Glauber dynamics of the Blume–Capel model on the honeycomb lattice

Every site of the honeycomb lattice (each site has 3 neighbours) has a spin +, 0 or −. A configuration's weight has a factor 5/3 per bond that is ++ or −− (its inverse if +−) and 1/2 per nonzero spin. At rate 1 each site is redrawn given the rest. Bound the generator's least nonzero decay rate Δ, for all large periodic systems whose sides are multiples of 6 cells.

All bounds and ranges are rounded outwards (lower limits down, upper ones up). The percentage width comes from the printed bounds.

Dobrushin's bound. A one-site difference between two coupled copies heals at rate 1. It spreads to a neighbour no faster than its influence, the total variation by which it changes that neighbour's law. So Δ ≥ 1 − Σ influence. Throughout, outside neighbours are treated as independent, even if shared or adjacent, which only adds cases. A site's law, as one neighbour (the partner) changes, with one row for each value of its odds, up to symmetry:
other neighbours | odds +:0:− without the partner | odds if the partner is +, 0, − | influence
+− | 1:2:1 | 25:30:9, 1:2:1, 9:30:25 | 1/4
+0 | 25:30:9 | 625:450:81, 25:30:9, 1:2:1 | 84/289
++ | 625:450:81 | 15625:6750:729, 625:450:81, 25:30:9 | 825/2888
Here 1 − (3·84/289) gives Δ ≥ 37/289.

Pairs. Minus the generator is a sum H of projectors hₓ = 1 − (conditional average over site x), which commute unless adjacent, so H² ≥ H + Σ{h,h′} over bonds. Also {h,h′} ≥ −c(h + h′), with c the two sites' maximal correlation given the rest. The largest distinct values:
their odds without each other | joint weights | c²
625:450:81, 1:2:1 | [[15625,18750,5625], [6750,13500,6750], [729,2430,2025]] | 0.0490
625:450:81, 9:30:25 | [[15625,31250,15625], [6750,22500,18750], [729,4050,5625]] | 0.0487
25:30:9, 25:30:9 | [[625,450,81], [450,540,162], [81,162,81]] | 0.0535
25:30:9, 1:2:1 | [[625,750,225], [450,900,450], [81,270,225]] | 0.0587
25:30:9, 9:30:25 | [[625,1250,625], [450,1500,1250], [81,450,625]] | 0.0568
1:2:1, 1:2:1 | [[25,30,9], [30,60,30], [9,30,25]] | 1/16
So c ≤ 1/4. Then 1 − (3·1/4) gives Δ ≥ 1/4.

Clusters. A semidefinite program shares the products in H² among the bonds and the connected sets of k sites, so that each set's Σb{h,h′} + Σah is ≥ 0 for every boundary. Then Δ ≥ 1 − Σa, summed over the sets that contain a site.
k | shapes | boundary cases | Δ ≥ (each a constant) | Δ ≥ (each a depends on the neighbours) | unknowns in the latter | seconds
2 | 1 | 15 | 0.249 | 0.278 | 15 | 0.03
3 | 1 | 60 | 0.262 | 0.289 | 50 | 0.7
Without the positive products of non-neighbours, k = 3 gives 0.287.

Upper bound. Δ ≤ ⟨H²⟩/⟨H⟩ for any test function. Take Σεₓuₓ, with u = 1, 0, −1 on +, 0, − and ε of one sign. With dₓ = hₓuₓ, the ratio is 1 + 2Σ_bonds Re(ε*ε′)⟨dd′⟩/Σ_sites |ε|²⟨d²⟩. Each average lies between its extremes over all boundary conditions of a surrounding patch:
patch | ⟨d²⟩ | ⟨dd′⟩ | Δ ≤
6 sites (0.01 s) | 0.417 to 0.458 | −0.109 to −0.092 | 0.398
10 sites (0.03 s) | 0.436 to 0.452 | −0.107 to −0.097 | 0.357
12 sites (0.1 s) | 0.44 to 0.451 | −0.106 to −0.1 | 0.335
Per cell, the last is 1 + (−6·0.1)/(2·0.451). So 0.289 ≤ Δ ≤ 0.335, a width of 14% of the upper bound.